A local average in the hard-core lattice gas on the trilayer square lattice with two types of bond

The infinite trilayer square lattice has sites A, B and C in each cell (x,y). With a bare letter meaning cell 0, the bonds of type 1 are the translates of A–A(1,0), A–A(0,1), B–B(1,0), B–B(0,1), C–C(1,0) and C–C(0,1); those of type 2 are the translates of A–B and B–C. Each site holds n = 0 or 1 particles. The Boltzmann weight has a factor (1 − nᵢnⱼ) for each bond of type 1, (2/5)^(nᵢnⱼ) for each bond of type 2 and (1/2)^nᵢ for each site. Bound ⟨nᵢ⟩ on site B, averaged over the lattice's symmetries, in any periodic Gibbs state.

Bounds are rounded outwards (lower ones down, upper ones up), and the gaps between them come from the printed numbers.

Averaging over lattice symmetries keeps a state Gibbs. In a Gibbs state any finite set of free sites has Boltzmann probabilities given its boundary (the Dobrushin–Lanford–Ruelle equations), but the boundary's distribution is unknown. So any quantity's average lies between its least and greatest conditional mean, and terms that average to zero by symmetry may be added to it first. The tables give these conditional means, with one boundary state for each distinct row of means, and in each ⟨X⟩ is the wanted average. Boundary states that break an exclusion, or leave the free sites no allowed state, cannot occur and are left out.

Let site 0 = B be free, with the boundary 1 = B(1,0), 2 = B(−1,0), 3 = B(0,1), 4 = B(0,−1), 5 = A, 6 = C. Take X = n₀ and Y = (n₁ + n₂ + n₃ + n₄)/4. By symmetry ⟨X⟩ = ⟨Y⟩.
boundary | odds 0:1 | X | Y | X − (1/4)(X − Y)
000000 | 2:1 | 1/3 | 0 | 1/4
000001 | 5:1 | 1/6 | 0 | 0.125
000011 | 25:2 | 2/27 | 0 | 1/18
000100 | 1:0 | 0 | 1/4 | 0.063
001100 | 1:0 | 0 | 1/2 | 0.125
011100 | 1:0 | 0 | 3/4 | 0.188
111100 | 1:0 | 0 | 1 | 1/4
X − (1/4)(X − Y) is least at 000011, so ⟨X⟩ ≥ 1/18. X − (1/4)(X − Y) is greatest at 000000 and 111100, so ⟨X⟩ ≤ 1/4.

Using every such identity gives a linear program for the boundary states' probabilities. Each row below adds one set of free sites, which replaces any that it contains. Gaps are relative to |⟨nᵢ⟩|, which is 0.157 at the Monte Carlo estimate.
region added | unknowns | ⟨nᵢ⟩ ≥ | ⟨nᵢ⟩ ≤ | gap | time
each single site | 30 | 0.116 | 0.250 | 85% | 0.02 s
A, A(0,1) | 56 | 0.121 | 0.233 | 71% | 0.02 s
A, B | 148 | 0.123 | 0.221 | 62% | 0.04 s
B, B(0,1) | 224 | 0.131 | 0.176 | 29% | 0.08 s
A, A(1,0), A(0,1) | 384 | 0.132 | 0.175 | 27% | 0.2 s
A, B, A(0,1) | 946 | 0.132 | 0.174 | 27% | 2 s
A, B, A(1,0), A(0,1) | 1,276 | 0.132 | 0.174 | 27% | 3 s
A(1,−1), A, A(1,0), B(1,0), A(2,0), A(1,1) | 1,312 | 0.132 | 0.174 | 27% | 1 s

In row 4, the range is [0.000, 0.251] from one region and its own symmetries alone, [0.118, 0.215] with identities between single sites and [0.129, 0.180] with those between pairs. Using translations as the only lattice symmetry gives [0.114, 0.190]. The largest shifts, in total variation, that each neighbour alone can cause in a site's distribution sum to as much as 4×1/3 + 2×1/6 ≈ 1.67, so Dobrushin's criterion does not apply. With the weight (2/5)^(nᵢnⱼ) changed to w^(nᵢnⱼ), row 4 gives [0.117, 0.173] at w = 1/6, [0.122, 0.174] at w = 1/4, [0.135, 0.179] at w = 3/5 and [0.138, 0.181] at w = 3/4.